Casimir bounds for Ni₇Cu₆ as a wheel of 12 with spokes to alternate sites

Sites 1, 3, 5, 7, 9, 11 are Cu²⁺ (s = 1/2); sites 2, 4, 6, 8, 10, 12, 13 are Ni²⁺ (s = 1). H = Σ J Sᵢ·Sⱼ over 18 bonds (model values, cm⁻¹):
J = 40 on 1–2, 1–12, 2–3, 3–4, 4–5, 5–6, 6–7, 7–8, 8–9, 9–10, 10–11, 11–12
J = 20 on 1–13, 3–13, 5–13, 7–13, 9–13, 11–13
Bound E₀, the lowest of its 139,968 energies, by splitting H into solvable pieces.

Bounds are rounded outwards (lower ones down, upper ones up). Gaps, the slack and its shares come from the printed numbers.

If H is a sum of pieces, E₀ is at least the sum of their lowest eigenvalues. S(A) sums the spins on the sites A, so S(A)² = Σ s(s+1) + 2Σ Sᵢ·Sⱼ. Two such spins of sizes a and b, coupled to c (written a ⊗ b → c), have S(A)·S(B) = [c(c+1) − a(a+1) − b(b+1)]/2. Images are under the 12 symmetries generated by (2 12)(3 11)(4 10)(5 9)(6 8) and (1 3)(4 12)(5 11)(6 10)(7 9).

Minimizing each bond, E₀ ≥ −12×40×(1/2)×(1 + 1) − 6×20×(1/2)×(1 + 1) = −600. That would need S₁₃·S(1,3,5,7,9,11) = −6×1 = −6, below its minimum −4.

A star is a site with some of its neighbours. A linear program shares the couplings among stars:
  20 S₁·S(2,12,13) ≥ −20×(1/2)×(3 + 1) = −40 [6 images]
  20 S₁·S(2,12) ≥ −20×(1/2)×(2 + 1) = −30; likewise S₃·S(2,4), S₅·S(4,6), S₇·S(6,8), S₉·S(8,10) and S₁₁·S(10,12)
Pairs in several pieces get their full J: 2×20 = 40 on 1–2 (and pairs equivalent by symmetry). So E₀ ≥ −6×40 − 6×30 = −420. Bicliques such as S(1,3)·S(2,13) gain nothing.

Any state's mean energy bounds E₀ from above. A collinear state with 2, 4, 6, 8, 10, 12, 13 down satisfies every bond and gives −12×20 − 6×10 = −300. In a coupled state Sᵢ acts as gᵢS(A) (projection theorem), with g = 1 at first. Joining A to B adds the energy K times the product S(A)·S(B), where K = Σ J gᵢgⱼ over the bonds between them:
  Align S(2,12) to 2: g = 1/2.
  Align S(3,7) to 1: g = 1/2.
  Align S(4,6) to 2: g = 1/2.
  Align S(8,10,13) to 3: g = 1/3.
  S(8,10,13) with S₉, 3 ⊗ 1/2 → 5/2: product (8.75 − 12 − 0.75)/2 = −2, K = 2×40×(1/3) + 20×(1/3) = 100/3, energy −200/3; g scales by (12 − 2)/8.75 = 8/7 and −1/7.
  S(4,6) with S₅, 2 ⊗ 1/2 → 3/2: product (3.75 − 6 − 0.75)/2 = −1.5, K = 2×40×(1/2) = 40, energy −60; g scales by (6 − 1.5)/3.75 = 6/5 and −1/5.
  S₁ with S(2,12), 1/2 ⊗ 2 → 3/2: product (3.75 − 0.75 − 6)/2 = −1.5, K = 2×40×(1/2) = 40, energy −60; g scales by (0.75 − 1.5)/3.75 = −1/5 and 6/5.
  S(1,2,12) with S(8,9,10,13), 3/2 ⊗ 5/2 → 4: product (20 − 3.75 − 8.75)/2 = 3.75, K = 20×(−1/5)×(8/21) = −32/21, energy −40/7; g scales by (3.75 + 3.75)/20 = 3/8 and 5/8.
  S(1,2,8,9,10,12,13) with S₁₁, 4 ⊗ 1/2 → 7/2: product (15.75 − 20 − 0.75)/2 = −2.5, K = 40×(5/21) + 40×(9/40) + 20×(5/21) = 163/7, energy −815/14; g scales by (20 − 2.5)/15.75 = 10/9 and −1/9.
  S(1,2,8…13) with S(4,5,6), 7/2 ⊗ 3/2 → 5: product (30 − 15.75 − 3.75)/2 = 5.25, K = 20×(−1/5)×(50/189) = −200/189, energy −50/9; g scales by (15.75 + 5.25)/30 = 7/10 and 3/10.
  S(1,2,4,5,6,8…13) with S(3,7), 5 ⊗ 1 → 4: product (20 − 30 − 2)/2 = −6, K = 40×(7/40)×(1/2) + 2×40×(9/50)×(1/2) + 40×(5/27)×(1/2) + 2×20×(5/27)×(1/2) = 4889/270, energy −4889/45.
So E₀ ≤ −200/3 − 2×60 − 40/7 − 815/14 − 50/9 − 4889/45 < −364.79, with S = 4.

method | certified E₀ | relative gap to −399.54
18 bonds | ≥ −600.00 | 50%
+ 87 stars | ≥ −420.00 | 5.1%
+ 6 bicliques | ≥ −420.00 | 5.1%
+ mixtures of S(A)², S(B)², S(A)·S(B) on pairs, ≤ 6 connected sites, stars or bicliques (<0.1 s) | ≥ −420.00 | 5.1%
SDP, ⟨O†O⟩ ≥ 0 for O linear in the spins (11 moments, <0.1 s) | ≥ −734.85 | 84%
SDP, O quadratic (265 moments, 0.2 s) | ≥ −401.87 | 0.58%
collinear | ≤ −300.00 | 25%
coupled | ≤ −364.79 | 8.7%
matrix-product state (80 multiplets kept, S = 4, 1 s) | ≤ −399.54 | 0

Uncertified ⟨Sᵢ·Sⱼ⟩, averaged over images, in the matrix-product state (coupled state in brackets): −0.706 (−0.638) on 1–2, −0.505 (−0.489) on 1–13. The last split's slack, −399.54 + 420 = 20.46, divides among its pieces by how far their means in that state (from unrounded correlations) exceed their minima:
piece | mean | minimum | share with images
20 S₁·S(2,12) | −28.24 | −30 | 52%
20 S₁·S(2,12,13) | −38.35 | −40 | 48%